Six neutrons in the 0k17/2 shell with a Gaussian force: bounds on the lowest I = 0 level

Six neutrons occupy one j = 17/2 orbit, a finite basis of 18 states. In MeV,
H = −2 n₀ − 1.71 n₂ − 1.2 n₄ − 0.69 n₆ − 0.29 n₈ + 0.03 n₁₀ + 0.32 n₁₂ + 0.71 n₁₄ + 1.55 n₁₆,
where n_J counts the pairs of angular momentum J = 0, 2, …, 16. The pair energies come, scaled and rounded, from an attraction ∝ exp(−r²/μ²) in even partial waves, and a repulsion half as strong in odd ones, with μ = 2 in units of the oscillator length. Bound E, the lowest of the eight levels with total spin I = 0.

After allowing for any numerical error, bounds are rounded outwards (lower ones down, upper ones up), and the certificate's collected terms down. Gaps and percentages come from the printed numbers.

⟨H⟩ depends only on the mean n_J ≥ 0, so minimizing it under any conditions that every state obeys bounds E from below. There are 6·5/2 = 15 pairs, so E ≥ 15·(−2) = −30. Written as a sum over pairs, I² fixes X = 6 n₂ + 20 n₄ + 42 n₆ + 72 n₈ + 110 n₁₀ + 156 n₁₂ + 210 n₁₄ + 272 n₁₆ at I(I + 1) + 6·4·j(j + 1) = 1938. These sum rules give −5.00, at n₀ = 202/35 and n₁₄ = 323/35.

The square of the rank-k multipole operator (k = 2, …, 17) can't be negative. Recoupled into pairs, it is G_k = 6 + 2 Σ R_k(J) n_J ≥ 0, with R_k(J) = −18{17/2 17/2 J; 17/2 17/2 k} (a 6j symbol). With v particles unpaired (the seniority), the quasi-spin Casimir gives n₀ = (6 − v)(14 − v)/36. The levels divide into 1 with v = 0, 2 with v = 4 and 5 with v = 6, so n₀ ≤ 7/3.

Of these 17 inequalities the minimum violates eight. Each step imposes the violated one that raises the bound most. Only the closest runners-up are named, and bounds come from the unrounded minima.
1. G₃ = 6 − (9044 n₀ + 7091 n₂ + 3241 n₄ − 994 n₆ − 3766 n₈ − 3595 n₁₀ − 329 n₁₂ + 3640 n₁₄ + 1904 n₁₆)/4522 is −13.0 there. Imposing G₃ ≥ 0 gives E ≥ −1.64, at n₀ ≈ 2.96, n₁₂ ≈ 10.95 and n₁₄ ≈ 1.10. In its place, G₁₇ (which was −5.5) would give −2.47, G₉ (which was −12) would give −3.92 and G₇ (which was −6.9) would give −4.12.
2. G₁₁ ≈ 6 − 2 n₀ + 0.9118 n₂ − 0.565 n₄ + 0.3878 n₆ − 0.3473 n₈ + 0.4639 n₁₀ − 0.6766 n₁₂ − 0.2446 n₁₄ − 0.0104 n₁₆ is −7.6 there. Imposing G₁₁ ≥ 0 gives E ≥ −1.39, at n₀ ≈ 2.93, n₁₀ ≈ 5.03, n₁₂ ≈ 1.74 and n₁₄ ≈ 5.30. In its place, G₁₃ (which was −3.0) would give −1.52, G₇ (which was −1.4) would give −1.53 and n₀ ≤ 7/3 would give −1.56.
3. G₁₃ ≈ 6 − 2 n₀ + 0.9582 n₂ − 0.6115 n₄ + 0.2747 n₆ + 0.2067 n₈ − 0.6965 n₁₀ − 0.2793 n₁₂ − 0.0258 n₁₄ − 0.0005 n₁₆ is −4.0 there. Imposing G₁₃ ≥ 0 gives E ≥ −1.37, at n₀ ≈ 1.84, n₂ ≈ 1.25, n₁₀ ≈ 2.66, n₁₂ ≈ 5.65 and n₁₄ ≈ 3.60. In its place, G₉ (which was −5.1) would give −1.37.
Now all 17 hold. For a certificate, subtract the conditions with rounded multipliers, collect terms, and give all 15 pairs the lowest coefficient:
H ≥ H − 0.2572 G₃ − 0.03305 G₁₁ − 0.005401 G₁₃ − 0.01111 (X − 1938)
≥ 19.7572 − 1.4087 n₀ − 1.4087 n₂ − 1.2159 n₄ − 1.2275 n₆ − 1.2938 n₈ − 1.4082 n₁₀ − 1.4081 n₁₂ − 1.4079 n₁₄ − 1.3633 n₁₆
≥ 19.7572 − 15·1.4087 ≥ −1.38. The unrounded certificate, which isn't printed, proves the stronger −1.37.
Leaving out one group at a time, the linear program falls to −4.24 without the odd-rank G_k, and can spare seniority or the even-rank G_k.

Trial states in this sector bound E from above. The one of seniority 0, with n_J ≈ 2.33, 0.42, 0.75, 1.08, 1.42, 1.75, 2.08, 2.42, 2.75, gives E ≤ −0.73. One of greatest G₂, with n_J ≈ 1.03, 0.39, 2.82, 1.60, 2.15, 0.89, 0.13, 1.45, 4.54, gives E ≤ 0.30. The best I = 0 vector in 676 determinants (10 ms), with n_J ≈ 1.85, 1.15, 0.13, 0.37, 1.11, 2.34, 3.51, 3.28, 1.25, gives E ≤ −0.961. The best vector's excess of 0.419 MeV over −1.38 comes from the certificate's terms (multiplier times value in the unrounded state), led by 0.1149·1.11 for n₈ (30%), 0.2572·0.353 for G₃ (22%), 0.1812·0.375 for n₆ (16%), 0.0454·1.25 for n₁₆ (14%) and 0.03305·0.927 for G₁₁ (7%). The other 11% is rounding and smaller terms.

For O of the form a†a†a† (T1) or a†a†a (T2), the three-body terms of O†O + OO† ≥ 0 cancel, which leaves 46 matrix conditions on the n_J, of size ≤ 9. Step 3 violates 20, above all T2 at rank 15/2. That one implies −31 n₀ + 100 n₂ + 62 n₄ + 52 n₆ + 49 n₈ − 8 n₁₀ − 19 n₁₂ − 11 n₁₄ + 27 n₁₆ ≥ 0, where step 3 has −100, and this cut alone gives −1.35. With all 46, a minimum (uncertified) has n_J ≈ 1.72, 1.37, 0.11, 0.00, 1.18, 2.55, 3.53, 3.64, 0.91.
conditions | E ≥ | gap | time
sum rules | −5.00 | 75% | <1 ms
linear program | −1.37 | 7.6% | 1 ms
+ T1 | −1.37 | 7.6% | 20 ms
+ T2 | −1.044 | 1.5% | 50 ms
Gaps to the upper bound are shares of the 5.385 MeV of binding below 4.424, the mean energy of all states. So −1.044 ≤ E ≤ −0.961 MeV, with the lower bound from the T2 row, whose own certificate isn't printed.

Adding ⟨H⟩ ≤ −0.96 and extremizing each n_J encloses its mean in the true lowest state.
J | linear program | + T1, T2
0 | 0.00 to 2.34 | 1.03 to 2.17
2 | 0.29 to 3.70 | 0.83 to 2.01
4 | 0.00 to 2.11 | 0.00 to 0.55
6 | 0.00 to 2.19 | 0.00 to 0.78
8 | 0.00 to 3.33 | 0.37 to 1.91
10 | 0.00 to 5.57 | 2.04 to 3.00
12 | 0.00 to 9.68 | 2.28 to 5.28
14 | 0.00 to 6.64 | 2.67 to 4.74
16 | 0.00 to 2.46 | 0.17 to 1.77
An average state has n₀ = 5/51, so the lowest one has at least 10.5 times as many J = 0 pairs.